Stark shift of 2-azetidinone at 8 kV/cm

Treat 2-azetidinone (SMILES O=C1CCN1) as a rigid rotor with principal axes a, b and c, ignoring nuclear spin. Its calculated dipole (B3LYP/def2-SVPD) is 4.06 D along the a axis and 0.58 D along the b axis. With no angular momentum about the field, a state is a function of the field's direction n = (x, y, z) in the frame (a, b, c). In GHz, with its rounded rotational constants, a coupling of 0.5034 per D·kV/cm and L = −i n×∇ on the unit sphere,

H = 12.2 L_x² + 4.98 L_y² + 3.71 L_z² − 16.4x − 2.3y.

Bound its lowest eigenvalue E, and how well 8 kV/cm orients the dipole. All claims are about this model, not about experiment.

Bounds, including derived ones and any figure marked "at least", are rounded outwards (lower ones down, upper ones up), and the field term's minimum is rounded down. Gaps and percentages come from the printed bounds.

The field term alone gives E ≥ −16.5605. To use the kinetic energy, take Barta's bound E ≥ min Hψ/ψ with ψ = exp(k·n). The linear part of this local energy is (8.69k_x − 16.4)x + (15.91k_y − 2.3)y, when k_z = 0, and the rest is −12.2(n×k)_x² − 4.98(n×k)_y² − 3.71(n×k)_z². Cancelling the linear part, with k ≈ (1.89, 0.145, 0), proves E ≥ −18.0, worse than before. The better choice k = (1.04, 0.1, 0) has

Hψ/ψ ≈ −7.362x − 0.709y − 0.037x² + 0.772xy − 4.013y² − 5.508z².

Add 5.51(x² + y² + z² − 1), which is zero, and complete the squares:

5.473(x + 0.0705y − 0.6726)² + 1.47(y − 0.06461)² + 0.001632z² − 7.992.

Done in exact fractions, this gives E ≥ −8.00.

From above, k = (1.3, 0.1, 0) has |⟨n⟩| = coth 2|k| − 1/(2|k|) = 0.627442, with |k| = 1.30384, and energy (0.627442/1.30384)(4.345·1.3² + 7.955·0.1² − 16.4·1.3 − 2.3·0.1). Hence E ≤ −6.798.

For a convergent ladder, keep the spherical harmonics up to J, and within the rest replace the field term by its minimum, about −16.5605. That lowers H and leaves only shell J + 1 coupled; higher shells lie above 3.71(J + 2)(J + 3) − 16.5605. At J = 0 the coupled levels solve E = −16.4²/[3(−7.87 − E)] − 2.3²/[3(−0.65 − E)], the rest of shell 1 lies at 0.62, and the bound is the least of all these.

J | lower | Ritz (upper) | gap/|E| | time
0 | −15 | 0 | 219% | 6 ms
1 | −7.6 | −6.1 | 22% | 6 ms
2 | −6.865 | −6.825 | 0.58% | 4 ms
3 | −6.85309 | −6.85263 | 0.0067% | 5 ms
4 | −6.8530052 | −6.8530027 | 3.6×10⁻⁵% | 7 ms
5 | −6.8530049 | −6.8530048 | 1.5×10⁻⁶% | 9 ms

So the exponentials miss E by 17% from below and 0.80% from above, and the ladder passes them at J = 1 and J = 2. Second-order perturbation theory, −(16.4²/8.69 + 2.3²/15.91)/3 = −10.43, is too low by at least 3.5. Harmonic libration about the field, with quanta 11.09 and 13.02, gives half their sum less 16.5605, or −4.506, too high by at least 2.3. Taken alone, the dipole along a gives [−6.7882, −6.7881] and the dipole along b gives [−0.11031, −0.11030]; their sum is too low by at least 0.045.

E is concave in the field, and its slope against the relative field is −√(16.4² + 2.3²)⟨cos⟩, for the angle between dipole and field. At 7.92 and 8.08 kV/cm it is at least −6.74912 and −6.95723, against at most −6.853 midway. So (−6.74912 + 6.853)/0.01 ≤ √(16.4² + 2.3²)⟨cos⟩ ≤ (−6.853 + 6.95723)/0.01, and for 2-azetidinone ⟨cos⟩ lies in [0.6272, 0.6294]. The last Ritz state has ⟨n⟩ = (0.627, 0.056, 0), uncertified, for a dipole along (0.99, 0.139, 0). The next eigenvalue of this H, 8.69 above E without a field, lies in [10.89522, 10.89523] by the last row's matrices, which is 17.7482 to 17.7483 above it.

Gaps and ratios use the printed bounds unless stated. Intermediate decimals and uncertified values are each rounded from full precision, but the libration estimate uses the printed ones. The comparisons with E use the table's best bounds, which are tighter than the worked exponentials'.